The hyperfine ground state of a colour centre with 7 nuclei

A spin 1, S₁, has H = Σ A S₁·I (model values, MHz) with 1 × ¹⁵N (I = 1/2, A = 60), 1 × ¹³C (I = 1/2, A = 30), 2 × ¹³C (I = 1/2, A = 24) and 3 × ¹³C (I = 1/2, A = 8). Bound the lowest energy E₀.

Bounds are rounded outwards (lower ones down, upper ones up), term by term in the sums for δ. Errors come from the printed bounds.

E₀ is at least the sum of the minima of H's parts, and for spins a ≤ b a dot product lies between −a(b+1) and ab. Nucleus by nucleus, E₀ ≥ −60×(1/2)×(1 + 1) − 30×(1/2)×(1 + 1) − 2×24×(1/2)×(1 + 1) − 3×8×(1/2)×(1 + 1) = −162.

Call the groups' total spins S₂ to S₅. A star of bonds has no sign problem, so by Perron–Frobenius the ground state has each at its largest size, K = 1/2 for S₂, 1/2 for S₃, 2×1/2 = 1 for S₄ and 3×1/2 = 3/2 for S₅. Lieb–Mattis gives its total spin, S = |1/2 + 1/2 + 1 + 3/2 − 1| = 5/2. The collinear state gives E₀ ≤ −1×(60×1/2 + 30×1/2 + 24×1 + 8×3/2) = −81, and group by group E₀ ≥ −60×(1/2)×(1 + 1) − 30×(1/2)×(1 + 1) − 24×1×(1 + 1) − 8×1×(3/2 + 1) = −158.

Slice the couplings into nested layers, each with one coupling to a sum of spins S(…):
  30 S₁·S₂ ≥ −30×(1/2)×(1 + 1) = −30
  6 S₁·S(2,3) ≥ −6×1×(1 + 1) = −12
  16 S₁·S(2,3,4) ≥ −16×1×(2 + 1) = −48
  8 S₁·S(2,3,4,5) ≥ −8×1×(7/2 + 1) = −36
So E₀ ≥ −126.

Split S₁ into 2 spins 1/2, and minimize each alone. For spin 1/2 and A > 0 the ground state has every group up and the central spin down, mixed with single flip-flops. Its energy is −ΣAK/2 − δ, where the secular equation reads δ = Σ A²K/(2ΣAK + 2δ − A). Here 2ΣAK = 162 and A²K = 60²×1/2 = 1800, 30²×1/2 = 450, 24²×1 = 576, 8²×3/2 = 96. The right side falls with δ, so upper and lower bounds alternate, starting from half the largest A:
  δ ≤ 30 gives δ ≥ 1800/162 + 450/192 + 576/198 + 96/214 ≥ 11.11 + 2.34 + 2.9 + 0.44 = 16.79
  δ ≥ 16.79 gives δ ≤ 1800/135.58 + 450/165.58 + 576/171.58 + 96/187.58 ≤ 13.28 + 2.72 + 3.36 + 0.52 = 19.88
  δ ≤ 19.88 gives δ ≥ 1800/141.76 + 450/171.76 + 576/177.76 + 96/193.76 ≥ 12.697 + 2.619 + 3.24 + 0.495 = 19.051
  δ ≥ 19.051 gives δ ≤ 1800/140.102 + 450/170.102 + 576/176.102 + 96/192.102 ≤ 12.848 + 2.646 + 3.271 + 0.5 = 19.265
So E₀ ≥ −2×(162/4 + 19.265) = −119.53.

From above, couple spins of sizes a and b to c (a ⊗ b → c), step by step. In a coupled state Sᵢ acts as gᵢS(X) (projection theorem), with g = 1 at first. Joining X to Y adds the energy G times the product S(X)·S(Y), where G = Σ A gᵢgⱼ over the bonds between them:
  Align S(2,3,4) to 2: g = 1/4 for spin 1/2 and 1/2 for spin 1.
  S₁ with S(2,3,4), 1 ⊗ 2 → 1: product (2 − 2 − 6)/2 = −3, G = 60×(1/4) + 30×(1/4) + 24×(1/2) = 34.5, energy −103.5; g scales by (2 − 3)/2 = −1/2 and 3/2.
  S(1,2,3,4) with S₅, 1 ⊗ 3/2 → 5/2: product (8.75 − 2 − 3.75)/2 = 1.5, G = 8×(−1/2) = −4, energy −6.
So E₀ ≤ −103.5 − 6 = −109.5, with S = 5/2.

Diagonalizing 13 states certifies −115.33 ≤ E₀ ≤ −115.32 MHz. Measured from the upper end, and relative to the 34.32 that it gains below the collinear state, the errors are 136% for nuclei, 124% for groups, 31% for layers, 12% for δ and 17% for the coupled state. At total Sᶻ = 5/2, ⟨Sᶻ⟩ ≈ −0.587 for S₁, 0.299 for S₂, 0.414 for S₃, 0.891 for S₄ and 1.483 for S₅.